Bounds on ground-state correlations in the Kondo–Hubbard model on the square lattice of columnar dimers at n = 1

Spin-½ electrons move on an infinite two-dimensional lattice with sites A and B in each cell. Each site i also has a localized spin ½, labelled i′. Each cell's bonds, with the far end's cell offset in brackets, are of three types:
  α (dimers): A–B, with t = 1
  β (between dimers): B–A(1,0), with t = 0.8
  γ (between dimers): A–A(0,1), B–B(0,1), with t = 0.8
Each site has four bonds.

  H = −Σ_bonds t T_ij + Σ_sites [(U/2) q_i² + J_K S_i·S_i′],

with T_ij = Σ_σ (c†_iσ c_jσ + h.c.), q_i = n_i − 1 and S_i the spin at i. Here U = 2 and J_K = 6. There is n = 1 electron per site, and e is the ground-state energy per site. What can be proved about ⟨S(A00)·S(A00′)⟩ and ⟨q(A00)²⟩ and about other local means, in any ground state averaged over the translations and point symmetries of H? Sites are named by position, so B10 is site B of cell (1,0).

Bounds and proved ranges are rounded outwards (lower ends down, upper ends up). Percentages and ratios come from the printed numbers.

Averaging also over spin rotations and the particle–hole symmetry changes none of the means bounded here. The state's expectation values (moments) have the given density, and obey four more kinds of constraint. Minimizing and maximizing a mean over all symmetric moments that do so is a semidefinite program, whose dual certifies the range.

Positivity: ⟨O†O⟩ ≥ 0 for every O on one bond, and for all linear combinations of the following. Operators are taken from windows: those of radius 0 to 2, counted in bonds, around the site A00 hold 1, 5 and 13 sites. The largest supplies c_i; {b_i, S_i′ c_i}. That of radius 1 supplies S_i; {n_i, n_i², S_i S_i′}; c_i c_i; c†_i c_j; c_i c_j; q_i c_j; S_i c_j; c†_i c_j c_j; S_i S_j; q_i c_l. Here a pair i, j is a bond; l is two bonds from i; b_iσ = (2n_i,−σ − 1)c_iσ. Adjoints and all spin components are included, and an index may be primed. These involve 806 moments and give e ≥ −4.6369.

Energy: a ground state lies below every trial state. Uncorrelated sites, filled at random so as to minimize just the on-site terms, have energy −4.5. A Fermi sea among frozen local spins (hardly any net spin) gives e ≤ −1.9966. Separate strips holding 3/4 of the bonds, in matrix-product states of bond dimension 50, give e ≤ −4.6044. So the moments' energy is held below −4.6044.

Stationarity: ⟨[H, O]⟩ = 0 for every number-conserving O. A search among O of low degree gave 14 independent equations with no new moments, raising the bound to −4.6367.

Stability: the state is a ground state of H − μN for some chemical potential μ, so ⟨O†[H − μN, O]⟩ ≥ 0. This is imposed for linear combinations of one-site operators from the window of radius 1. Particle–hole symmetry allows μ = 0, so they may add or remove particles. For Hermitian O it is the sum rule ⟨[O, [H, O]]⟩ ≥ 0:
  O = q(A10) gives ⟨T(A10,B10)⟩ + 1.6⟨T(A10,A11)⟩ + 0.8⟨T(B00,A10)⟩ ≥ 0;
  O = Sᶻ(A10) gives −4⟨S(A10)·S(A10′)⟩ + 0.25⟨T(A10,B10)⟩ + 0.4⟨T(A10,A11)⟩ + 0.2⟨T(B00,A10)⟩ ≥ 0.

The table has the proved ranges as constraints are added, and then as some are weakened again.
constraints | ⟨S(A00)·S(A00′)⟩ | ⟨q(A00)²⟩ | seconds
single bonds and energy | −0.7493 to −0.3827 | 0.0010 to 0.3528 | 0.2
positivity and energy | −0.7449 to −0.7044 | 0.0066 to 0.0540 | 3
+ stationarity | −0.7326 to −0.7203 | 0.0199 to 0.0344 | 3
+ stability | −0.7325 to −0.7204 | 0.0221 to 0.0344 | 4
all four, with the mean-field ceiling −1.9966 | −0.7325 to −0.6724 | 0.0221 to 0.0732 | 5
no energy ceiling | −0.7325 to −0.6724 | 0.0221 to 0.0732 | 5
no energy ceiling and no stability | −0.7326 to 0.2500 | 0.0000 to 1.0000 | 2
For ⟨S(A00)·S(A00′)⟩, stationarity narrows the range by 70%, and stability then narrows it by 1.6%. With no ceiling it is 5.0 times as wide, and there stability cuts 94% of the range. For ⟨q(A00)²⟩, stationarity narrows the range by 69%, and stability then narrows it by 15%. With no ceiling it is 4.2 times as wide, and there stability cuts 95% of the range.

With all constraints, the proved ranges are these, beside uncertified values.
mean | bonds apart | proved range | best trial state | mean field
⟨q(A00)²⟩ | 0 | 0.0221 to 0.0344 | 0.0188 | 0.1412
⟨T(A00,A01)⟩ | 1 | 0.127 to 0.177 | 0.147 | 0.466
⟨T(A00,B00)⟩ | 1 | 0.162 to 0.218 | 0.185 | 0.605
⟨T(B00,A10)⟩ | 1 | 0.121 to 0.181 | 0.000 | 0.479
⟨S(A00)·S(A00′)⟩ | 0 | −0.7325 to −0.7204 | −0.7355 | −0.2118
⟨S(A00′)·S(B00′)⟩ | 1 | −0.041 to 0.002 | −0.017 | −0.250
⟨S(A00)·S(A01)⟩ | 1 | −0.019 to 0.004 | −0.007 | −0.200
⟨S(B00)·S(A10)⟩ | 1 | −0.020 to 0.006 | 0.000 | −0.201
⟨S(B00′)·S(A10′)⟩ | 1 | −0.037 to 0.010 | 0.000 | −0.250
⟨S(A00)·S(B00)⟩ | 1 | −0.023 to 0.001 | −0.011 | −0.214
⟨S(A00′)·S(A01′)⟩ | 1 | −0.034 to 0.008 | −0.011 | −0.250
⟨S(B00′)·S(A11′)⟩ | 2 | −0.080 to 0.081 | 0.000 | 0.250
⟨q(A00) q(A01)⟩ | 1 | −0.019 to 0.007 | −0.005 | −0.027
⟨q(B00) q(A10)⟩ | 1 | −0.020 to 0.009 | 0.000 | −0.029
⟨q(A00) q(B00)⟩ | 1 | −0.022 to 0.005 | −0.008 | −0.046
⟨q(A00) q(A02)⟩ | 2 | −0.022 to 0.022 | −0.00003 | −0.0002

The sign of the spin correlation is antiferromagnetic for ⟨S(A00)·S(A00′)⟩, and left open for ⟨S(A00′)·S(B00′)⟩, ⟨S(A00)·S(A01)⟩, ⟨S(B00)·S(A10)⟩, ⟨S(B00′)·S(A10′)⟩, ⟨S(A00)·S(B00)⟩, ⟨S(A00′)·S(A01′)⟩ and ⟨S(B00′)·S(A11′)⟩. The ranges exclude the mean-field value of 15 of these means. The best trial state, which need not be stationary or stable, lies outside the range for ⟨q(A00)²⟩, ⟨T(B00,A10)⟩ and ⟨S(A00)·S(A00′)⟩. The energy itself is known to 31% of the 0.1044 gained over the uncorrelated sites: −4.6367 ≤ e ≤ −4.6044.